Bounds on ground-state correlations in the attractive Hubbard model on a chain with hexagons and five sites per cell at n = 1

Spin-½ electrons move on an infinite one-dimensional lattice with sites A, B, C, D and E in each cell. Each cell's bonds, with the far end's cell offset in brackets, are of three types:
  α: A–C, B–D
  β: A–E, B–E
  γ: A–A(1), B–B(1)
Coordination numbers are 4 for A and B, 1 for C and D, and 2 for E.

  H = −Σ_bonds t T_ij + Σ_sites (U/2) q_i²,

with T_ij = Σ_σ (c†_iσ c_jσ + h.c.) and q_i = n_i − 1. Here t = 1 and U = −2. There is n = 1 electron per site, and e is the ground-state energy per site. What can be proved about ⟨q(A0)²⟩ and ⟨T(A0,A1)⟩ and about other local means, in any ground state averaged over the translations and point symmetries of H? Sites are named by position, so B1 is site B of cell 1.

Bounds and proved ranges are rounded outwards (lower ends down, upper ends up). Percentages and ratios come from the printed numbers.

Averaging also over spin rotations and the particle–hole symmetry changes none of the means bounded here. The state's expectation values (moments) have the given density, and obey four more kinds of constraint. Minimizing and maximizing a mean over all symmetric moments that do so is a semidefinite program, whose dual certifies the range.

Positivity: ⟨O†O⟩ ≥ 0 for every O on one bond, and for all linear combinations of the following. Operators are taken from windows: those of radius 0 to 4, counted in bonds, around the sites A0 A1 hold 2, 8, 16, 26 and 36 sites. The largest supplies c_i; b_i. That of radius 1 supplies S_i; {n_i, n_i²}; c_i c_i; c†_i c_j; c_i c_j; q_i c_j; S_i c_j; c†_i c_j c_j; S_i S_j. Here a pair i, j is a bond; b_iσ = (2n_i,−σ − 1)c_iσ; S is the spin. Adjoints and all spin components are included. These involve 784 moments and give e ≥ −1.8849.

Energy: a ground state lies below every trial state. Uncorrelated sites, filled at random so as to minimize just the on-site terms, have energy −1. A BCS state (on-site pair amplitudes up to 0.36) gives e ≤ −1.8085. Matrix-product states of bond dimension 16, 40 and 100 give e ≤ −1.8170, −1.8416 and −1.8482. So the moments' energy is held below −1.8482.

Stationarity: ⟨[H, O]⟩ = 0 for every number-conserving O. A search among O of low degree gave 50 independent equations with no new moments, raising the bound to −1.8803. Of five simple examples, the three most violated without stationarity follow. We write P_ij = c†_i↑ c†_i↓ c_j↓ c_j↑ + h.c., X_ij = Σ_σ (c†_iσ c_jσ + h.c.)(n_i,−σ − ½), Y_ij = Σ_σ (c†_iσ c_jσ + h.c.)(n_i,−σ − n_j,−σ)², S_ij = ½ c†_i σ c_j + h.c. (σ being the Pauli matrices) and R_kij = c†_k↑ c†_k↓ (c_i↓ c_j↑ + c_j↓ c_i↑) + h.c.
O = Σ_σ (n_i,−σ − ½) c†_iσ c_jσ − h.c., with i = A0, j = C0, gives after merging equivalent terms
  −1 + 2⟨q(A0)²⟩ − ⟨q(A0) q(C0)⟩ + 4⟨S(A0)·S(C0)⟩ + 2⟨P(A0,C0)⟩ − ⟨Y(A0,C0)⟩ − 0.5⟨q(A0) T(C0,E0)⟩ + 2⟨S(A0)·S(C0,E0)⟩ + ⟨R(A0,C0,E0)⟩ − ⟨q(A0) T(C0,A1)⟩ + 4⟨S(A0)·S(C0,A1)⟩ + 2⟨R(A0,C0,A1)⟩ = 0.
From the best trial state's unrounded means these terms are about −1.00, 1.22, 0.36, −0.44, 0.68, −0.97, 0.15, −0.40, 0.31, 0.20, −0.53 and 0.42, which cancel to two decimals. Without stationarity, the moments found at the lowest and highest ⟨q(A0)²⟩ make it −0.85 and 1.01.
O = Σ_σ (n_i,−σ − ½) c†_iσ c_jσ − h.c., with i = A0, j = E0, gives after merging equivalent terms
  −1 + 2⟨q(A0)²⟩ + ⟨X(A0,B0)⟩ − ⟨q(A0) q(E0)⟩ + 4⟨S(A0)·S(E0)⟩ + 2⟨P(A0,E0)⟩ − ⟨Y(A0,E0)⟩ − 0.5⟨q(A0) T(C0,E0)⟩ + 2⟨S(A0)·S(C0,E0)⟩ + ⟨R(A0,C0,E0)⟩ − ⟨q(A0) T(E0,A1)⟩ + 4⟨S(A0)·S(E0,A1)⟩ + 2⟨R(A0,E0,A1)⟩ = 0.
From the best trial state's unrounded means these terms are about −1.000, 1.220, −0.008, 0.245, −0.325, 0.447, −0.731, 0.146, −0.398, 0.307, 0.178, −0.455 and 0.373, with sum −0.001. Without stationarity, the moments found at the lowest and highest ⟨q(A0)²⟩ make it −0.76 and 0.85.
O = Σ_σ (n_i,−σ − ½) c†_iσ c_jσ − h.c., with i = A2, j = A1, gives after merging equivalent terms
  −1 + 2⟨q(A1)²⟩ − ⟨q(A1) q(A2)⟩ + 4⟨S(A1)·S(A2)⟩ + 2⟨P(A1,A2)⟩ − ⟨Y(A1,A2)⟩ + ⟨X(A1,C2)⟩ + ⟨X(A1,E2)⟩ + ⟨X(A0,A2)⟩ − 0.5⟨q(A2) T(A1,C2)⟩ + 2⟨S(A2)·S(A1,C2)⟩ + ⟨R(A2,A1,C2)⟩ − 0.5⟨q(A2) T(A1,E2)⟩ + 2⟨S(A2)·S(A1,E2)⟩ + ⟨R(A2,A1,E2)⟩ − 0.5⟨q(A2) T(A1,A3)⟩ + 2⟨S(A2)·S(A1,A3)⟩ + ⟨R(A2,A1,A3)⟩ = 0.
Without stationarity, the moments found at the lowest and highest ⟨q(A0)²⟩ make it −0.64 and 0.66.

Stability: the state is a ground state of H − μN for some chemical potential μ, so ⟨O†[H − μN, O]⟩ ≥ 0. This is imposed for linear combinations of one-site operators from the window of radius 1. Particle–hole symmetry allows μ = 0, so they may add or remove particles. For Hermitian O it is the sum rule ⟨[O, [H, O]]⟩ ≥ 0:
  O = q(A0) gives ⟨T(A0,C0)⟩ + ⟨T(A0,E0)⟩ + 2⟨T(A0,A1)⟩ ≥ 0.

The table has the proved ranges as constraints are added, and then as some are weakened again.
constraints | ⟨q(A0)²⟩ | ⟨T(A0,A1)⟩ | seconds
single bonds and energy | 0.138 to 0.965 | −0.821 to 2.000 | <0.1
positivity and energy | 0.496 to 0.733 | 0.372 to 0.946 | 3
+ stationarity | 0.559 to 0.649 | 0.506 to 0.805 | 2
+ stability | 0.559 to 0.648 | 0.511 to 0.805 | 3
all four, with the mean-field ceiling −1.8085 | 0.530 to 0.667 | 0.446 to 0.903 | 3
no energy ceiling | 0.513 to 0.732 | 0.395 to 1.078 | 2
no energy ceiling and no stability | 0.000 to 1.000 | −1.273 to 1.273 | 2
For ⟨q(A0)²⟩, stationarity narrows the range by 62%, and stability then narrows it by 1.1%. With no ceiling it is 2.5 times as wide, and there stability cuts 78% of the range. For ⟨T(A0,A1)⟩, stationarity narrows the range by 48%, and stability then narrows it by 1.7%. With no ceiling it is 2.3 times as wide, and there stability cuts 73% of the range.

With all constraints, the proved ranges are these, beside uncertified values.
mean | bonds apart | proved range | best trial state | mean field
⟨q(A0)²⟩ | 0 | 0.559 to 0.648 | 0.610 | 0.534
⟨q(C0)²⟩ | 0 | 0.692 to 0.850 | 0.772 | 0.754
⟨q(E0)²⟩ | 0 | 0.559 to 0.852 | 0.695 | 0.626
⟨T(A0,A1)⟩ | 1 | 0.511 to 0.805 | 0.642 | 0.714
⟨T(A0,C0)⟩ | 1 | 0.944 to 1.451 | 1.223 | 1.150
⟨T(A0,E0)⟩ | 1 | 0.757 to 1.203 | 1.026 | 1.057
⟨S(A0)·S(A1)⟩ | 1 | −0.091 to 0.005 | −0.032 | −0.048
⟨S(A0)·S(C0)⟩ | 1 | −0.148 to −0.075 | −0.110 | −0.124
⟨S(A0)·S(E0)⟩ | 1 | −0.138 to −0.045 | −0.081 | −0.105
⟨S(A0)·S(C1)⟩ | 2 | −0.069 to 0.057 | −0.005 | −0.003
⟨S(A0)·S(E1)⟩ | 2 | −0.090 to 0.087 | −0.003 | −0.001
⟨q(A0) q(A1)⟩ | 1 | −0.310 to 0.155 | −0.087 | −0.064
⟨q(A0) q(C0)⟩ | 1 | −0.530 to −0.104 | −0.365 | −0.165
⟨q(A0) q(E0)⟩ | 1 | −0.464 to 0.073 | −0.245 | −0.140
⟨q(A0) q(A2)⟩ | 2 | −0.333 to 0.336 | 0.020 | 0.0005
⟨P(A0,A1)⟩ | 1 | −0.107 to 0.254 | 0.071 | 0.097

The sign of the spin correlation is antiferromagnetic for ⟨S(A0)·S(C0)⟩ and ⟨S(A0)·S(E0)⟩, and left open for ⟨S(A0)·S(A1)⟩, ⟨S(A0)·S(C1)⟩ and ⟨S(A0)·S(E1)⟩. The ranges prove, for instance, ⟨q(C0)²⟩ > ⟨q(A0)²⟩ and ⟨T(A0,C0)⟩ > ⟨T(A0,A1)⟩. They exclude the mean-field value of ⟨q(A0)²⟩. The energy itself is known to 3.8% of the 0.8482 gained over the uncorrelated sites: −1.8803 ≤ e ≤ −1.8482.